Casimir inequalities for a spin-(½, ½, 5/2, ½, ½) Heisenberg strip with five sites, one triangle and one pendant spin per cell

Each cell n ∈ ℤ has spins aₙ, bₙ, cₙ, dₙ and fₙ of lengths ½, ½, 5/2, ½ and ½ (ħ = 1), and

H = Σₙ [aₙ·bₙ + aₙ·cₙ + bₙ·cₙ + cₙ·dₙ + cₙ·fₙ + fₙ·cₙ₊₁].

Bound the ground-state energy per cell, e, in exact rationals by adding angular momenta.

Bounds and percentage ranges are rounded outwards (lower ends down, upper ends up), but a fraction's decimal after ≈ is rounded to the nearest. The gap and percentages come from the printed bounds.

Averaged over n, let x = ⟨aₙ·bₙ⟩, y = ⟨aₙ·cₙ + bₙ·cₙ⟩/2, z = ⟨cₙ·dₙ⟩ and u = ⟨cₙ·fₙ + fₙ·cₙ₊₁⟩/2, so that e = x + 2y + z + 2u. A block here is two groups of spins, with one coupling inside each and one between them. The pairs in a group of total length A add up to [A(A + 1) − Σs(s + 1)]/2, and groups of lengths A ≥ B have a scalar product in [−B(A + 1), AB]. A block's lowest level, averaged over its images under the lattice's symmetries, is a linear inequality on the means, and a linear program combines these.

Single bonds give x ≥ −3/4, y ≥ −7/4, z ≥ −7/4 and u ≥ −7/4, so e ≥ −3/4 − 7/2 − 7/4 − 7/2 = −19/2 = −9.5.

Blocks of three spins:
- (a₁ + b₁ + c₁)² ≥ 15/4 (spin 3/2 or more) puts its three pairs' sum at or above (15/4 − 2×3/4 − 35/4)/2, so x + 2y ≥ −13/4 (the last optimum had −17/4).
- f₁·(c₁ + c₂) ≥ −½×(5 + 1), so u ≥ −3/2 (was −7/4).
Then e = (x + 2y) + z + 2u ≥ −13/4 − 7/4 − 3 = −8. An optimal point is x = 1/4, y = −7/4, z = −7/4, u = −3/2. Such blocks of four, five or six gain nothing in x, y, z and u alone.

All two-group blocks of up to six among seven consecutive spins (ordered a₁, b₁, c₁, d₁, f₁, a₂, …), with 17 unknowns, stay at −8.

From above, take products of blocks in which two groups at full length are coupled to their least total spin. The projection theorem gives the moments, and a bond between blocks has their product. Periods of 1 and 2 cells were searched.
- Single spins, repeated every cell: point a₁, b₁, d₁, f₁ up and c₁ down. Then x = 1/4, y = −5/4, z = −5/4 and u = −5/4, so e ≤ −6.
- Pairs, repeated every cell: couple c₁ with b₁ to total spin 2, pointing down, so that ⟨b₁·c₁⟩ = −7/4, ⟨cᶻ₁⟩ = −7/3 and ⟨bᶻ₁⟩ = 1/3; point a₁, d₁, f₁ up. Then x = 1/6, y = (−7/4 − 7/6)/2 = −35/24, z = −7/6 and u = −7/6, so e ≤ −25/4 = −6.25.
- Up to five spins, repeated every cell: couple c₁ with a₁ + b₁ + d₁ + f₁ (spin 2) to total spin ½, pointing up, so that, for example, ⟨a₁·c₁⟩ = −7/4, ⟨cᶻ₁⟩ = 7/6 and ⟨aᶻ₁⟩ = −1/6. Then x = 1/4, y = −7/4, z = −7/4 and u = (−7/4 − 7/36)/2 = −35/36, so e ≤ −125/18 ≈ −6.9444.

Numerically, weighted clusters of 10 spins certify e ≥ −7.777 (0.3 s for the best cluster tried), and a matrix-product state of bond dimension 32 certifies e ≤ −7.682 (1 s). The gap between the rational bounds −8 and −125/18 is 1.056, about 14% of |e| ≈ 7.682. By the numerical bounds, the rational lower bound's own error is 21 to 31% of that gap.

The matrix-product state has x = 0.250, y = −1.722, z = −1.722 and u = −1.383 (uncertified). Its excess over −8, which includes its own error, is the sum of each inequality's slack times its multiplier:

inequality | slack | multiplier | product
x + 2y ≥ −13/4 | 0.056 | 1 | 0.056
z ≥ −7/4 | 0.028 | 1 | 0.028
u ≥ −3/2 | 0.117 | 2 | 0.234

These products, from the rounded means, add up to 0.318.